Contact forces on a line: energy bounds for AAB, AAC and AABC with masses 1 : 4 : 1

Particles on a continuous line, at zero total momentum, have H = Σpᵢ²/2mᵢ − Σgᵢⱼ δ(xᵢ − xⱼ), with ħ = 1, masses m_A = 1, m_B = 4 and m_C = 1, and couplings g_AA = 1, g_AB = 4, g_AC = 1 and g_BC = 0. Like particles are bosons. Bound the bottom E of the spectrum of AAB, AAC and AABC, and test its stability.

Bounds given as decimals are rounded outwards (lower ones down, upper ones up), and decimal values of ε down. Percentages come from the printed numbers.

Pairs. If the kinetic energy is shared out as Σaᵢⱼpᵢⱼ², with pᵢⱼ conjugate to xᵢ − xⱼ, each attractive pair contributes at least −g²/4a. With μ the reduced mass, the naive a = 1/[2μ(N − 1)], for N particles, drops the pairs' overall motion, and Hall and Post's a = (mᵢ + mⱼ)/(2μΣm) does not. Their optimized version also mixes spectators' momenta into each pᵢⱼ (particles are numbered alphabetically). Percentages are gaps to the best upper bound, relative to its size.
For AAB, the attractive pairs AA and AB get a = (1/2, 5/16) and E ≥ −1/2 + 2 × (−64/5) = −261/10 (77%), or a = (1/3, 25/48) and E ≥ −3/4 + 2 × (−192/25) ≥ −16.11 (9.4%). With p₁₂ = (p₁ − p₂)/2 and p₁₃ = (p₁ − p₃)/2 − (7/20)p₂, the shares can be a = (0.1805, 0.5671), rounded down, and E ≥ −15.50 (5.2%).
For AAC, the attractive pairs AA and AC get a = (1/2, 1/2) and E ≥ −1/2 + 2 × (−1/2) = −3/2 (50%), or a = (2/3, 2/3) and E ≥ −3/8 + 2 × (−3/8) = −9/8 (13%). Optimizing gained nothing.
For AABC, the attractive pairs AA, AB and AC get a = (1/3, 5/24, 1/3) and E ≥ −3/4 + 2 × (−96/5) + 2 × (−3/4) = −813/20 (155%), or a = (2/7, 25/56, 2/7) and E ≥ −7/8 + 2 × (−224/25) + 2 × (−7/8) ≥ −20.55 (29%). With p₁₂ = (p₁ − p₂)/2, p₁₃ = (p₁ − p₃)/2 − (9/26)p₂ − (10/39)p₄ and p₁₄ = (p₁ − p₄)/2 + (373/1010)p₂ + (387/1010)p₃, the shares can be a = (0.1851, 0.5604, 0.3578), rounded down, and E ≥ −17.03 (6.9%).

Orderings. Cut space into the orderings of the particles, and split each contact's g into shares y and y′ for the two orderings that meet there. In one ordering, give the particles numbers u that step up by y from left to right. Completing the squares |∂ᵢΨ + 2mᵢuᵢΨ|², with Σmu shifted to 0, absorbs those shares and leaves the energy ε = −2[Σmu² − (Σmu)²/Σm], so E ≥ min ε. One choice is y = g/2. Another is Barta's, 2mᵢuᵢ = −∂ᵢ ln ψ for ψ = exp(−Σκᵢⱼ|xᵢ − xⱼ|) with κ = μg, and then ε is ψ's local energy. Mirror images are counted together.
For AAB, κ = 1/2 (AA) and 16/5 (AB).
ordering | ε for y = g/2 | 2mu from ψ | its ε
AAB | −55/4 | −37/10, −27/10, 32/5 | −15.61
ABA | −16 | −37/10, 0, 37/10 | −13.69
Halving is limited by ABA, where u = (0, 2, 4) and E ≥ −2[32 − 12²/6] = −16 (8.6%). Barta's choice is limited by AAB, and gives E ≥ −15.61 (6.0%).
For AAC, κ = 1/2 (AA) and 1/2 (AC).
ordering | ε for y = g/2 | 2mu from ψ | its ε
AAC | −1 | −1, 0, 1 | −1
ACA | −1 | −1, 0, 1 | −1
The local energy is the same in every ordering, so ψ is the exact ground state.
For AABC, κ = 1/2 (AA), 16/5 (AB), 1/2 (AC) and 0 (BC).
ordering | ε for y = g/2 | 2mu from ψ | its ε
AABC | −103/7 | −21/5, −16/5, 32/5, 1 | −489/25
AACB | −13/7 | −21/5, −16/5, 1, 32/5 | −489/25
ABAC | −187/7 | −21/5, 0, 16/5, 1 | −361/25
ABCA | −55/7 | −21/5, 0, 0, 21/5 | −441/25
ACAB | −157/7 | −21/5, 0, −11/5, 32/5 | −409/25
BAAC | −157/7 | −32/5, 11/5, 16/5, 1 | −329/25
Halving is limited by ABAC, where u = (0, 2, 4, 9/2) and E ≥ −2[209/4 − (33/2)²/7] = −187/7 (68%). Barta's choice is limited by AABC, and gives E ≥ −489/25 (23%).

Best shares. Maximizing min ε, with y + y′ ≥ g at each contact, is a convex problem, whose solution is rounded here. The last column compares its multipliers with the orderings' probabilities in the best one-term trial state, each rounded so that they add up to 1. For AAB:
ordering | y | ε | probability
AAB | 0.5, 2.081 | −14.74 | 0.553 / 0.540
ABA | 1.919, 1.919 | −14.74 | 0.447 / 0.460
So E ≥ −14.74, and with six decimals in y, E ≥ −14.7354 (0.056%, 0.05 s).
For AABC:
ordering | y | ε | probability
AABC | 0.5, 2.124, −0.134 | −16.02 | 0.243 / 0.225
AACB | 0.5, 1.99, 0.134 | −16.02 | 0.049 / 0.043
ABAC | 1.946, 1.876, −0.982 | −16.02 | 0.322 / 0.347
ABCA | 2.02, 0, 1.982 | −16.02 | 0.126 / 0.110
ACAB | 1.817, −0.99, 1.98 | −16.03 | 0.077 / 0.066
BAAC | 2.054, 0.5, −0.817 | −16.02 | 0.183 / 0.209
So E ≥ −16.03, and with six decimals in y, E ≥ −16.019 (0.55%, 0.03 s).

Upper bounds. The state exp(−Σ c × gap between neighbours) is continuous if each rate c depends only on the two groups that the gap separates, and an ordering then has weight Π1/c, as does its mirror image.
For AAB, ψ has c = 37/10 (A|AB) and 32/5 (B|AA), and the weighted mean of its unrounded ε gives E ≤ −14.71. Rates (3.7, 6.3) give −14.7237, and a sum of six such terms gives −14.7271 (0.2 s).
For AABC, ψ has c = 21/5 (A|ABC), 32/5 (B|AAC), 1 (C|AAB), 37/5 (AA|BC) and 21/5 (AB|AC), and the weighted mean of its ε gives E ≤ −15.76. Rates (4.1, 6.8, 1.3, 7.1, 4.6) give −15.911, and a sum of six such terms gives −15.932 (1.1 s).

Result. The same method bounds the fragments, whose energies are the break-up thresholds. For AAB, −14.7354 ≤ E ≤ −14.7271. The thresholds obey E(AB) ≥ −32/5 and E(AA) ≥ −1/4, so AAB is stable by at least 8.3. For AAC, E = −1. The thresholds obey E(AA) ≥ −1/4 and E(AC) ≥ −1/4, so AAC is stable by at least 0.75. For AABC, −16.019 ≤ E ≤ −15.932. The thresholds obey E(AAB) ≥ −14.736, E(ABC) ≥ −6.802, E(AC) + E(AB) ≥ −6.650 and E(AAC) ≥ −1.000, and the rest are no lower than the last, so AABC is stable by at least 1.1.